A Landau-level droplet of eight spin-polarized fermions at L = 77 with Gaussian repulsion: bounds from smaller clusters

Eight spin-polarized fermions in the plane are restricted to one Landau level, with orbitals of angular momentum 0, 1, 2, … and total angular momentum L = 77, which leaves 27,493 states. A pair of relative angular momentum m (odd) has the energy V_m = (3/4)^m, as for a Gaussian potential in the lowest level. Bound the least interaction energy E.

Bounds are rounded outwards (lower ones down, upper ones up), the certificate's constant down, and the first term of each S(x) up. Gaps come from the printed numbers.

The energy is Σ V_m n_m, where n_m ≥ 0 is the mean number of pairs with that m, so conditions on the n_m bound it from below. The m of the 28 pairs sum to 8/2 times the part of L that isn't in the centre of mass, so Σ m n_m ≤ 8·77/2 = 308, a mean m ≤ 11. The optimum, on the convex hull of V_m, is n₁₁ = 28, with V₁₁ ≈ 0.04224, so E ≥ 28·0.04224 → 1.18.

The guiding-centre structure factor at wave number √x is a mean square. Averaged over directions, that says S(x) = 4 exp(x/2) + Σ n_m L_m(x) ≥ 0, with Laguerre's L_m. With the first term rounded up, that optimum has S(0.3) ≈ 4.65 + 28·(−0.465) ≈ −8.4. Imposing it at 19 points up to x = 5 gives 3.88, at n₃ ≈ 2.27, n₅ ≈ 10.20, n₉ ≈ 6.48, n₂₁ ≈ 8.10 and n₂₃ ≈ 0.947 (rounded afterwards). The rounded certificate is V_m ≥ 0.4458 − 0.0192 m + 0.293 L_m(0.3) + 0.191 L_m(0.4) + 0.0593 L_m(1) for m = 1, 3, …, 77, so E ≥ 28·0.4458 − 0.0192·308 − 0.293·4.65 − 0.191·4.89 − 0.0593·6.6 ≥ 3.88.

Clusters give another bound. Let e_k(M) be the least energy of k particles with angular momentum M. Any k of the eight have the same energy per pair as the whole, and a mean internal M ≤ 77(k − 1)/7, so the lower convex hull of e_k over all M ≤ 77 bounds that energy. Only M near the mean are listed, but the hull also takes in the others, bounded by diagonalization or by the hull for k − 1.
k = 3, mean M ≤ 22: for M = 17 to 27, e₃ ≥ 0.4027, 0.2693, 0.2693, 0.2693, 0.1799, 0.1799, 0.1799, 0.1202, 0.1202, 0.1202, 0.0803. The hull rests on M = 21 and 24, so E ≥ (28/3)·[(2/3)·0.1799 + (1/3)·0.1202] ≥ 1.49.
k = 4, mean M ≤ 33: for M = 28 to 38, e₄ ≥ 0.7803, 0.7534, 0.6, 0.6, 0.591, 0.5825, 0.4531, 0.4531, 0.4483, 0.4483, 0.3429. The hull rests on M = 30 and 34, so E ≥ (28/6)·[(1/4)·0.6 + (3/4)·0.4531] ≥ 2.28.

From above, the best single configuration, in the orbitals 0, 8, 9, 10, 11, 12, 13, 14, has n₁, n₃, …, n₁₅ ≈ 2.19, 3.31, 4.42, 3.38, 1.95, 1.44, 1.44, 1.55 and, from all its unrounded n_m, E ≤ 4.84. Diagonalization gives 0.62, 4.89, 4.79, 2.83, 1.92, 1.84, 1.89, 1.80 and E ≤ 4.36.
bound | largest matrix | E ≥ | gap/4.36 | time
pairs | 1 | 1.18 | 73% | –
pairs and S(x) | 1 | 3.88 | 11% | 0.1 s
k = 3 | 61 | 1.49 | 66% | 20 ms
k = 4 | 588 | 2.28 | 48% | 0.4 s

For L = 74 to 79, the best of these methods, rerun at each L, put E in [4.12, 4.67], [4.04, 4.61], [3.96, 4.46], [3.88, 4.36], [3.81, 4.31], [3.74, 4.29].